Three proposed lower bounds for masses 9, 1 and ∞ and charges −1, −3/2 and 8

In the 3D continuum (ħ = 1), three particles with masses 9, 1 and ∞ and charges −1, −3/2 and 8 have
H = p₁²/18 + p₂²/2 + 3/(2r₁₂) − 8/r₁₃ − 12/r₂₃.
E is the bottom of the spectrum, with particle 3 fixed.
Test these claims.
(a) 1/r₁₂ ≥ 1/(r₁₃ + r₂₃) ≥ (1/r₁₃ + 1/r₂₃)/4 lowers both attractions by 3/8, so E ≥ −9·(61/8)²/2 − (93/8)²/2.
(b) In exp(−72r₁₃ − 12r₂₃), H has a mean of −342.682 and a variance of 264.4. Free particles have energy 0, so by Temple's inequality E ≥ −342.682 − 264.4/342.682.
(c) In exp(−72r₁₃ − 12r₂₃), H has a mean of −342.682 and a variance of 264.4. The continuum starts at −288, so by Temple's inequality E ≥ −342.682 − 264.4/(342.682 − 288).

Final and intermediate bounds are rounded outwards (lower ones down, upper ones up) unless marked otherwise, with their coefficients rounded in the safe direction and a claim's variance up. The gap comes from the printed bounds.

1. A trial state. Any state's mean energy bounds E from above. Put r₁₂ = x + y, r₁₃ = x + z, r₂₃ = y + z, with volume r₁₂r₁₃r₂₃ dx dy dz. For the weight exp(−αx − βy − γz), let Π = αβγ. In units of 1/Π³, the overlap (the integral of 1) is 2(α + β + γ)(αβ + αγ + βγ) − 4Π, and the integral of 1/r₁₂ is 2α²β² + (α + β + γ)Π. By parts, ψ = e^(−F) has ⟨p²⟩ = ⟨∇²F⟩/2. Take ψ = exp(−7r₁₃/2 − r₂₃/2).
ψ² has (α, β, γ) = (7, 1, 8), Π = 56 and overlap 2·16·71 − 4·56 = 2048. 1/r₁₂ gives 2·7² + 896 = 994, 1/r₁₃ gives 2·56² + 896 = 7168 and 1/r₂₃ gives 2·8² + 896 = 1024.
Then p₁² gives (7/2)·7168 = 25088 and p₂² gives (1/2)·1024 = 512. The kinetic energy is (1/18)·25088 + (1/2)·512 = 14848/9 and the net attraction is −(3/2)·994 + 8·7168 + 12·1024 = 68141.
Multiplying the exponents by λ gives ⟨H⟩ ≤ 0.805556λ² − 33.2719λ. At λ ≈ 20.65, E ≤ −33.2719²/(4·0.805556) ≤ −343.55.

2. A bound that holds. Without 3/(2r₁₂) the ground state is exp(−72r₁₃ − 12r₂₃), at −288 − 72 = −360, and the next level is 54 higher. The bare ground state has ⟨r₁₂⟩ = 3/144 + 3/24 − (3·72² + 7·72·12 + 3·12²)/(2·84³) ≤ 0.1273, so by Cauchy–Schwarz 3/(2r₁₂) is at least (3/2)/0.1273 times its projector. That lifts this one state and leaves the next level where it is.
E ≥ −360 + min((3/2)/0.1273, 54) ≥ −348.22.

3. The claims.
(a) comes to −329.21 (rounded down), and is false: the trial state lies at least 14.34 below it. The second inequality is reversed: at the radii 1/72 and 1/6 its sides are 5.54 and 19.5.
(b) comes to −343.46 (rounded down), and is false: the trial state lies at least 0.09 below it. Temple needs the rest of the spectrum to lie above 0, but a continuum already starts at −288.
(c) comes to about −347.52, which the bounds here don't decide. The argument fails. Temple needs a lower bound on the second level, and the tail −21/(2r) puts infinitely many levels below −288. Dropping the repulsion proves only that the second level is at least −306.

Result: −348.22 ≤ E ≤ −343.55. The gap is 1.4% of the trial state's total binding, 343.55.